Barta and Temple with polynomials for a quadratic potential in a disc

(a) A particle in the unit disc, with ψ = 0 on the boundary, has H = −∇² + V with V = 8r² (ħ²/2m = 1). E₀ is its lowest energy with angular momentum ℓ = 1. Enclose E₀.
(b) As in (a), with V = 20r².

Bounds are rounded outwards (lower ones down, upper ones up), the second level without V is rounded down, and energy variances are rounded up. Gaps and percentages come from the rounded numbers as printed.

(a) Writing ψ = re^(iθ)f(r) makes f a radial function in 4 dimensions, with ∇²f = f″ + 3f′/r and weight r³.

If f > 0 inside, Barta's inequality gives E₀ ≥ inf U, where U = Hf/f.

For f = (1 − r²)(1 − r²/2) = 1 − 3r²/2 + r⁴/2, Hf = 12 − 4r² − 12r⁴ + 4r⁶, and
  (2 − r²)(U − 12) = 28r² − 8r⁴ = r²(28 − 8r²) ≥ 0
so E₀ ≥ 12.

For f = (1 − r²)(1 − 17r²/16 + 7r⁴/16) = 1 − 33r²/16 + 3r⁴/2 − 7r⁶/16, Hf = 33/2 − 28r² + 9r⁴/2 + 12r⁶ − 7r⁸/2, and
  (1 − r)(1 + r)(16 − 17r² + 7r⁴)(U − 33/2) = 193r²/2 − 324r⁴ + 615r⁶/2 − 56r⁸ = r²(r² − 2/3)²(1013/6 − 56r²) + 64r²(r² − 37/64)² + 125r²/1728 ≥ 0
so E₀ ≥ 33/2 = 16.5.

Without V the second level of this sector is j² > 49, with j the second zero of the Bessel function of order 1. As
  V = 8r² ≥ 0
H's second level is E₁ ≥ 49 = ρ. If E₁ ≥ ρ, then (H − E₀)(H − ρ) ≥ 0, so a state of mean energy η < ρ and variance σ² gives Temple's bounds η − σ²/(ρ − η) ≤ E₀ ≤ η.

For f = 1 − 2r² + 4r⁴/3 − r⁶/3, (H − 17)f = −1 + 10r² − 68r⁴/3 + 49r⁶/3 − 8r⁸/3. Averaging over the normalized measure, ⟨rⁿ⟩ = 4/(n + 4). Then
  ‖f‖² = ⟨1 − 4r² + 20r⁴/3 − 6r⁶ + 28r⁸/9 − 8r¹⁰/9 + r¹²/9⟩ = 1 − 8/3 + 10/3 − 12/5 + 28/27 − 16/63 + 1/36 = 293/3780
  (f, (H − 17)f) = ⟨−1 + 12r² − 44r⁴ + 226r⁶/3 − 620r⁸/9 + 104r¹⁰/3 − 9r¹² + 8r¹⁴/9⟩ = −1 + 8 − 22 + 452/15 − 620/27 + 208/21 − 9/4 + 16/81 = 257/11340
  ‖(H − 17)f‖² = ⟨1 − 20r² + 436r⁴/3 − 486r⁶ + 7612r⁸/9 − 7144r¹⁰/9 + 1163r¹²/3 − 784r¹⁴/9 + 64r¹⁶/9⟩ = 1 − 40/3 + 218/3 − 972/5 + 7612/27 − 14288/63 + 1163/12 − 1568/81 + 64/45 = 527/11340
so η = 17 + (257/11340)/(293/3780) = 15200/879 and σ² = (527/11340)/(293/3780) − (257/879)² < 0.515. Thus E₀ ≥ 15200/879 − 0.515/(49 − 15200/879) > 17.2761.

So 17.2761 ≤ E₀ ≤ 17.2924, a gap of 0.11% of the kinetic energy (14.7). Numerically (uncertified) E₀ ≈ 17.28771. On the same scale the lower bounds 12.0000, 16.5000 and 17.2761 miss it by 36%, 5.4% and 0.079%, and the upper by 0.032%.

(b) For f = (1 − r²)(1 − r²/2) = 1 − 3r²/2 + r⁴/2, Hf = 12 + 8r² − 30r⁴ + 10r⁶, and
  (2 − r²)(U − 12) = 52r² − 20r⁴ = r²(52 − 20r²) ≥ 0
so E₀ ≥ 12.

For f = (1 − r²)(1 − 7r²/5 + 4r⁴/5) = 1 − 12r²/5 + 11r⁴/5 − 4r⁶/5, Hf = 96/5 − 164r²/5 − 48r⁴/5 + 44r⁶ − 16r⁸, and
  (1 − r)(1 + r)(5 − 7r² + 4r⁴)(U − 96/5) = 332r²/5 − 1296r⁴/5 + 1484r⁶/5 − 80r⁸ = r²(r² − 1/2)²(444/5 − 80r²) + 128r²(r² − 47/80)² + r²/50 ≥ 0
so E₀ ≥ 96/5 = 19.2.

As
  V = 20r² ≥ 0
H's second level is E₁ ≥ 49 = ρ.

For f = 1 − 9r²/4 + 7r⁴/4 − r⁶/2, (H − 21)f = −3 + 101r²/4 − 231r⁴/4 + 91r⁶/2 − 10r⁸. Averaging over the normalized measure, ⟨rⁿ⟩ = 4/(n + 4). Then
  ‖f‖² = ⟨1 − 9r²/2 + 137r⁴/16 − 71r⁶/8 + 85r⁸/16 − 7r¹⁰/4 + r¹²/4⟩ = 1 − 3 + 137/32 − 71/20 + 85/48 − 1/2 + 1/16 = 31/480
  (f, (H − 21)f) = ⟨−3 + 32r² − 1917r⁴/16 + 1769r⁶/8 − 3617r⁸/16 + 131r¹⁰ − 161r¹²/4 + 5r¹⁴⟩ = −3 + 64/3 − 1917/32 + 1769/20 − 3617/48 + 262/7 − 161/16 + 10/9 = 1/10080
  ‖(H − 21)f‖² = ⟨9 − 303r²/2 + 15745r⁴/16 − 25515r⁶/8 + 91085r⁸/16 − 23041r¹⁰/4 + 12901r¹²/4 − 910r¹⁴ + 100r¹⁶⟩ = 9 − 101 + 15745/32 − 5103/4 + 91085/48 − 23041/14 + 12901/16 − 1820/9 + 20 = 383/2016
so η = 21 + (1/10080)/(31/480) = 13672/651 and σ² = (383/2016)/(31/480) − (1/651)² < 2.95. Thus E₀ ≥ 13672/651 − 2.95/(49 − 13672/651) > 20.896.

So 20.896 ≤ E₀ ≤ 21.002, a gap of 0.71% of the kinetic energy (15.0). Numerically (uncertified) E₀ ≈ 20.9742. On the same scale the lower bounds 12.000, 19.200 and 20.896 miss it by 60%, 12% and 0.52%, and the upper by 0.19%.